Ising model on the rhombohedral lattice of chains, with J₁, J₂, J₃ and J₆

The infinite rhombohedral lattice of chains consists of the integer points (x, y, z) with x − y ≡ z mod 3, with metric R² = 10x² + 10xy + 10y² + z². Each site has a spin σ = ±1, and H = Σ J σᵢσⱼ, counting each pair once, with couplings labelled by symmetry class.

class | R² | example | pairs per site
1 | 9 | (0,0,0) to (0,0,3) | 1
2 | 11 | (0,0,0) to (1,0,1) | 3
3 | 14 | (0,0,0) to (0,1,2) | 3
6 | 35 | (0,0,0) to (0,1,5) | 3

Bound the ground-state energy per site, E₀, for (J₁, J₂, J₃, J₆) = (3, −2, 1, 1), (−4, 4, −1, −1), (−3, 2, 3, 3) and (4, 1, 2, 1).

With spatial averages C = ⟨σᵢσⱼ⟩, the energy per site is E = J₁C₁ + 3J₂C₂ + 3J₃C₃ + 3J₆C₆. An inequality that holds in every state of a small cluster can be averaged over all the cluster's symmetry images. That makes it a linear constraint on these moments in any configuration, periodic or not. Below, a, b, c, … are the values on a cluster's sites, in order, and brackets give the classes of their pairs. Each step adds a constraint that the last optimum violates, and minimizes E again. The steps were picked from a wider search, with the final certificate known.

For (3, −2, 1, 1), E = 3C₁ − 6C₂ + 3C₃ + 3C₆. Term by term, E ≥ −15 at the moments (C₁, C₂, C₃, C₆) = (−1, 1, −1, −1).
On the triangle a (0,0,0), b (1,0,1), c (0,1,2) [ab, bc in class 2; ac in 3], ⟨(a−b+c)²⟩ = 3 − 4C₂ + 2C₃ ≥ 1, as the sum is odd, so L₁ = 1 − 2C₂ + C₃ ≥ 0. It was −2 at the last optimum; now linear programming gives E ≥ −9 at (−1, 1, 1, −1).
On the triangle a (0,0,0), b (1,0,1), c (0,0,3) [ac in 1; ab in 2; bc in 3], (a−b+c)² ≥ 1 gives L₂ = 1 + C₁ − C₂ − C₃ ≥ 0. It was −2, but (−1, 1/3, −1/3, −1) still reaches −9.
On (1,0,−2), (0,0,0), (0,0,3) [bc in 1; ab in 3; ac in 6], (a+b+c)² ≥ 1 gives L₃ = 1 + C₁ + C₃ + C₆ ≥ 0. It was −4/3; now E ≥ −33/5 at (−1/5, 3/5, 1/5, −1).
The certificate is E + 33/5 = (12/5)L₁ + (6/5)L₂ + (9/5)L₃ + (6/5)(1 + C₆), in which no term is negative. From above, a search of periodic cells suggests σ = −1 only where z ≡ 0, 1, 2, 3, 4 mod 10 (10-site cell). Per cell 6 of 10, 6 of 30, 12 of 30 and 30 of 30 pairs are antiparallel, which matches the optimum, so E₀ = −33/5.
Relative to the ordering energy (a uniformly random configuration’s energy minus this one’s), 33/5, the gap went 127%, 36%, 36%, 0, and dropping one constraint reopens it to 36% (L₁), 36% (L₂) or 36% (L₃). For general couplings the multipliers are (3J₃ − J₁ − 6J₂)/5 on L₁, (2J₁ − 3J₂ − 6J₃)/5 on L₂, (3J₁ + 3J₂ + 6J₃)/5 on L₃ and (15J₆ − 3J₁ − 3J₂ − 6J₃)/5 on (1 + C₆). Varying J₆ alone, the proof holds for J₆ ≥ 3/5. Below 3/5 the structure is beaten by σ = −1 only where x + z ≡ 0 mod 2 (2-site cell), with moments (−1, 1/3, −1/3, 1/3).

For (−4, 4, −1, −1), E = −4C₁ + 12C₂ − 3C₃ − 3C₆. With L₁ to L₃, E ≥ −22 at (1, −1, 1, 1).
On the sites of L₂, (a+b−c)² ≥ 1 gives L₄ = 1 − C₁ + C₂ − C₃ ≥ 0. It was −2; now E ≥ −16 at (1, −1, −1, 1).
On the sites of L₁, (a+b+c)² ≥ 1 gives L₅ = 1 + 2C₂ + C₃ ≥ 0. It was −2; now E ≥ −14 at (−1, −1, 1, 1).
On the sites of L₃, (b+c−a)² ≥ 1 gives L₆ = 1 + C₁ − C₃ − C₆ ≥ 0. It was −2; now E ≥ −58/5 at (1/5, −3/5, 1/5, 1).
The certificate is E + 58/5 = (26/5)L₄ + (17/5)L₅ + (6/5)L₆ + (9/5)(1 − C₆). Take σ = −1 only where z ≡ 0, 2 mod 5 (5-site cell). Per cell 2 of 5, 12 of 15, 6 of 15 and 0 of 15 pairs are antiparallel, which matches the optimum, so E₀ = −58/5.
Relative to the ordering energy, 58/5, the gap went 90%, 38%, 21%, 0, and dropping one constraint reopens it to 90% (L₄), 38% (L₅) or 21% (L₆). For general couplings the multipliers are (3J₂ − 2J₁ − 6J₃)/5 on L₄, (J₁ + 6J₂ + 3J₃)/5 on L₅, (3J₁ + 3J₂ − 6J₃)/5 on L₆ and (6J₃ − 3J₁ − 3J₂ − 15J₆)/5 on (1 − C₆). Varying J₆ alone, the proof holds for J₆ ≤ −2/5. Above −2/5 the structure is beaten by σ = −1 only where z ≡ 0 mod 2 (2-site cell), with moments (−1, −1, 1, −1).

For (−3, 2, 3, 3), E = −3C₁ + 6C₂ + 9C₃ + 9C₆. With L₁ to L₆, E ≥ −21 at (1, 0, −1, −1).
On the sites of L₂, (b+c−a)² ≥ 1 gives L₇ = 1 − C₁ − C₂ + C₃ ≥ 0. It was −1; now E ≥ −87/5 at (3/5, −1/5, −3/5, −1).
The certificate is E + 87/5 = (3/5)L₃ + (24/5)L₅ + (18/5)L₇ + (42/5)(1 + C₆). Take σ = −1 only where z ≡ 0, 1, 3, 4, 7 mod 10 (10-site cell). Per cell 2 of 10, 18 of 30, 24 of 30 and 30 of 30 pairs are antiparallel, which matches the optimum, so E₀ = −87/5.
Relative to the ordering energy, 87/5, the gap went 21%, 0, and dropping one constraint reopens it to 3.4% (L₃), 55% (L₅) or 21% (L₇). As C₃ = −3/5 + (2/5)L₃ + (1/5)L₅ + (2/5)L₇ − (2/5)(1 + C₆), any configuration within ε of E₀ has −3/5 − (1/21)ε ≤ C₃ ≤ −3/5 + (2/3)ε.

For (4, 1, 2, 1), E = 4C₁ + 3C₂ + 6C₃ + 3C₆. With L₁ to L₇, E ≥ −7 at (−1, 0, −1, 1).
On the sites of L₂, (a+b+c)² ≥ 1 gives L₈ = 1 + C₁ + C₂ + C₃ ≥ 0. It was −1; now E ≥ −6 at (0, 0, −1, 0).
The certificate is E + 6 = 3L₃ + L₅ + L₈ + (1 + C₃). Take σ = −1 only where z ≡ 0, 1 mod 4 (4-site cell). Per cell 2 of 4, 6 of 12, 12 of 12 and 6 of 12 pairs are antiparallel, which matches the optimum, so E₀ = −6.
Relative to the ordering energy, 6, the gap went 17%, 0, and dropping one constraint reopens it to 50% (L₃), 33% (L₅) or 17% (L₈). The simpler choice of σ = −1 only where z ≡ 0 mod 2 (2-site cell) has moments (−1, −1, 1, −1), so the certificate's nonzero term is 1 + C₃ = 2, and it lies 2 above the lower bound.

The searches whose results were kept took 0.8 s.